Ternary alloy on the ABC-stacked triangular lattice: how to share the energy among clusters

The infinite ABC-stacked triangular lattice consists of the integer points (x, y, z) with x − y ≡ z mod 3, with metric R² = x² + xy + y² + 4z². Each site holds an atom X, Y or Z. An X or Y has the energy −μ, and a pair of them has V, labelled by its symmetry class and species. Z has no energy.

class | R² | example | pairs per site
1 | 3 | (0,0,0) to (1,1,0) | 3
2 | 5 | (0,0,0) to (1,0,1) | 3

Bound the ground-state energy per site, E₀, for (V₁_XX, V₁_YY, V₁_XY, V₂_XX, V₂_YY, V₂_XY, μ_X, μ_Y) = (8, 3, 2, −3, 3, −1, 11, 15), (3, 2, 1, −2, 2, 1, 3, 7) and (6, 2, 2, 2, 1, −1, 5, 12).

With θ and P the fractions of sites and of ordered pairs that hold those species, the energy per site is E = 3V₁_XX P₁_XX + 3V₁_YY P₁_YY + 6V₁_XY P₁_XY + 3V₂_XX P₂_XX + 3V₂_YY P₂_YY + 6V₂_XY P₂_XY − μ_X θ_X − μ_Y θ_Y. If a cluster's energy ε averages to E over its symmetry images, then E₀ ≥ min ε. Equal shares divide each coefficient by the number of such terms in the cluster. Optimized shares, from a linear program, move weight between terms that are congruent under the lattice's symmetries. Consistent marginals also allow differences of congruent products that are not in H, which average to zero too. Every bound is checked exactly on all states. The clusters need not be nested, and a site's letter also stands for its value.

sites | cluster | terms in θ_X, θ_Y, P₁_XX, P₁_YY, P₁_XY, P₂_XX, P₂_YY, P₂_XY | states up to symmetry
4 | a (2,−1,0), b (0,0,0), c (1,1,0), d (1,0,1) | 4, 4, 3, 3, 6, 3, 3, 6 | 30
6 | a (0,0,0), b (1,1,0), c (−1,2,0), d (1,0,1), e (−1,1,1), f (0,2,1) | 6, 6, 6, 6, 12, 6, 6, 12 | 92
7 | a (2,−1,0), b (0,0,0), c (1,1,0), d (1,0,1), e (1,−1,2), f (2,0,2), g (0,1,2) | 7, 7, 6, 6, 12, 6, 6, 12 | 276
8 | a (0,1,−1), b (0,0,0), c (1,1,0), d (−1,2,0), e (1,0,1), f (−1,1,1), g (0,2,1), k (0,1,2) | 8, 8, 6, 6, 12, 12, 12, 24 | 771

The 4-site cluster can be checked by hand. The table below lists its states up to symmetry, with their sums of the terms in θ_X, θ_Y, P₁_XX, P₁_YY, P₁_XY, P₂_XX, P₂_YY, P₂_XY, and their energies.
For (8, 3, 2, −3, 3, −1, 11, 15), equal shares for (θ_X, θ_Y, P₁_XX, P₁_YY, P₁_XY, P₂_XX, P₂_YY, P₂_XY) are (−11/4, −15/4, 8, 3, 2, −3, 3, −1), which gives ε₁ ≥ −45/4. Adding (19/4)dˣ − (19/12)(aˣ + bˣ + cˣ) + (15/4)dʸ − (5/4)(aʸ + bʸ + cʸ) − 2(aˣdʸ + bˣdʸ + cˣdʸ) + 2(aʸdˣ + bʸdˣ + cʸdˣ) (aˣ is 1 if a holds X, and otherwise 0), which averages to 0, gives ε₁′ ≥ −22/3.
For (3, 2, 1, −2, 2, 1, 3, 7), equal shares are (−3/4, −7/4, 3, 2, 1, −2, 2, 1), which gives ε₂ ≥ −7/2. Adding (81/28)dˣ − (27/28)(aˣ + bˣ + cˣ) − (15/28)dʸ + (5/28)(aʸ + bʸ + cʸ) + (5/7)(aˣdʸ + bˣdʸ + cˣdʸ) − (5/7)(aʸdˣ + bʸdˣ + cʸdˣ), which averages to 0, gives ε₂′ ≥ −16/7.
For (6, 2, 2, 2, 1, −1, 5, 12), equal shares are (−5/4, −3, 6, 2, 2, 2, 1, −1), which gives ε₃ ≥ −29/4. Adding (87/44)dˣ − (29/44)(aˣ + bˣ + cˣ) + (21/11)dʸ − (7/11)(aʸ + bʸ + cʸ) − (7/11)(aˣdʸ + bˣdʸ + cˣdʸ) + (7/11)(aʸdˣ + bʸdˣ + cʸdˣ), which averages to 0, gives ε₃′ ≥ −58/11.

abcd | sums of its terms | 4ε₁ | 3ε₁′ | 4ε₂ | 7ε₂′ | 4ε₃ | 11ε₃′
ZZZZ | 0, 0, 0, 0, 0, 0, 0, 0 | 0 | 0 | 0 | 0 | 0 | 0
ZZZX | 1, 0, 0, 0, 0, 0, 0, 0 | −11 | 6 | −3 | 15 | −5 | 8
ZZZY | 0, 1, 0, 0, 0, 0, 0, 0 | −15 | 0 | −7 | −16 | −12 | −12
ZZXZ | 1, 0, 0, 0, 0, 0, 0, 0 | −11 | −13 | −3 | −12 | −5 | −21
ZZXX | 2, 0, 0, 0, 0, 1, 0, 0 | −34 | −16 | −14 | −11 | −2 | 9
ZZXY | 1, 1, 0, 0, 0, 0, 0, 1 | −30 | −22 | −6 | −16 | −21 | −51
ZZYZ | 0, 1, 0, 0, 0, 0, 0, 0 | −15 | −15 | −7 | −11 | −12 | −40
ZZYX | 1, 1, 0, 0, 0, 0, 0, 1 | −30 | −6 | −6 | 6 | −21 | −36
ZZYY | 0, 2, 0, 0, 0, 0, 1, 0 | −18 | −6 | −6 | −13 | −20 | −41
ZXXZ | 2, 0, 1, 0, 0, 0, 0, 0 | 10 | −2 | 6 | −3 | 14 | 24
ZXXX | 3, 0, 1, 0, 0, 2, 0, 0 | −25 | −14 | −13 | −16 | 25 | 76
ZXXY | 2, 1, 1, 0, 0, 0, 0, 2 | −13 | −20 | 7 | 5 | −6 | −24
ZXYZ | 1, 1, 0, 0, 1, 0, 0, 0 | −18 | −22 | −6 | −16 | −9 | −39
ZXYX | 2, 1, 0, 0, 1, 1, 0, 1 | −45 | −22 | −13 | −13 | −10 | −13
ZXYY | 1, 2, 0, 0, 1, 0, 1, 1 | −25 | −22 | −1 | −6 | −21 | −58
ZYYZ | 0, 2, 0, 1, 0, 0, 0, 0 | −18 | −21 | −6 | −8 | −16 | −58
ZYYX | 1, 2, 0, 1, 0, 0, 0, 2 | −37 | −9 | −1 | 11 | −29 | −58
ZYYY | 0, 3, 0, 1, 0, 0, 2, 0 | −9 | −3 | 3 | 4 | −20 | −48
XXXZ | 3, 0, 3, 0, 0, 0, 0, 0 | 63 | 33 | 27 | 27 | 57 | 135
XXXX | 4, 0, 3, 0, 0, 3, 0, 0 | 16 | 12 | 0 | 0 | 76 | 209
XXXY | 3, 1, 3, 0, 0, 0, 0, 3 | 36 | 6 | 32 | 47 | 33 | 69
XXYZ | 2, 1, 1, 0, 2, 0, 0, 0 | 11 | −5 | 7 | 0 | 18 | 28
XXYX | 3, 1, 1, 0, 2, 2, 0, 1 | −28 | −14 | −8 | −11 | 25 | 76
XXYY | 2, 2, 1, 0, 2, 0, 1, 2 | 0 | −14 | 16 | 22 | 2 | −9
XYYZ | 1, 2, 0, 1, 2, 0, 0, 0 | −13 | −22 | −1 | −6 | −5 | −35
XYYX | 2, 2, 0, 1, 2, 1, 0, 2 | −44 | −19 | −4 | −1 | −10 | −13
XYYY | 1, 3, 0, 1, 2, 0, 2, 1 | −8 | −13 | 12 | 18 | −13 | −43
YYYZ | 0, 3, 0, 3, 0, 0, 0, 0 | −9 | −18 | 3 | 9 | −12 | −54
YYYX | 1, 3, 0, 3, 0, 0, 0, 3 | −32 | −3 | 12 | 30 | −29 | −58
YYYY | 0, 4, 0, 3, 0, 0, 3, 0 | 12 | 9 | 20 | 35 | −12 | −33

For (8, 3, 2, −3, 3, −1, 11, 15), take species Y where y ≡ 0 mod 3; species X for 1; otherwise species Z (3-site cell). Its moments (θ_X, θ_Y, P₁_XX, P₁_YY, P₁_XY, P₂_XX, P₂_YY, P₂_XY) are (1/3, 1/3, 0, 0, 1/6, 1/9, 1/9, 1/9), so E₀ ≤ −22/3. The table gives a lowest state of each cluster under equal shares, and its lower bounds. Gaps, in brackets, are relative to the ordering energy (a uniformly random configuration’s energy minus this one’s), −13/3 + 22/3 = 3. Consistent marginals gain nothing over optimized shares on these clusters. An entry “same” repeats the bound to its left.

sites | lowest state | equal | optimized
4 | ZXYX | −45/4 (131%) | −22/3
6 | ZXYYZX | −55/6 (61%) | same
7 | XYYXXYY | −79/7 (132%) | −22/3
8 | XZXYYZXX | −21/2 (106%) | −22/3

So E₀ = −22/3. On 4 sites equal shares pick ZXYX, which, averaged over the cluster's symmetries, gives ⟨aˣ⟩ = 1/3 but ⟨dˣ⟩ = 1, although these are congruent.

For (3, 2, 1, −2, 2, 1, 3, 7), take species Y where y ≡ 0 mod 5; species X for 2, 3; otherwise species Z (5-site cell). Its moments are (2/5, 1/5, 2/15, 0, 1/15, 4/15, 1/15, 0), so E₀ ≤ −11/5. Gaps, in brackets, are relative to the ordering energy, −1/3 + 11/5 = 28/15. Consistent marginals gain nothing over optimized shares on these clusters.

sites | lowest state | equal | optimized
4 | ZZXX | −7/2 (70%) | −16/7 (4.6%)
6 | ZZXYZX | −8/3 (25%) | same
7 | ZZXXZZX | −23/7 (58%) | −16/7 (4.6%)
8 | XZZXYZXX | −25/8 (50%) | −11/5

So E₀ = −11/5.

For (6, 2, 2, 2, 1, −1, 5, 12), take species X where 2x − y + z ≡ 0 mod 6; species Z for 1, 5; otherwise species Y (6-site cell). Its moments are (1/6, 1/2, 0, 5/18, 1/18, 0, 1/9, 1/6), so E₀ ≤ −31/6. Gaps, in brackets, are relative to the ordering energy, −4/3 + 31/6 = 23/6. Consistent marginals gain nothing over optimized shares on these clusters.

sites | lowest state | equal | optimized
4 | ZYYX | −29/4 (54%) | −58/11 (2.8%)
6 | ZXYYZY | −16/3 (4.3%) | same
7 | YYYXYYY | −8 (74%) | −58/11 (2.8%)
8 | XZYYZZXY | −6 (22%) | −31/6

So E₀ = −31/6.

The linear programs for the two largest clusters took 0.1 s on 7 sites and 0.3 s on 8 sites.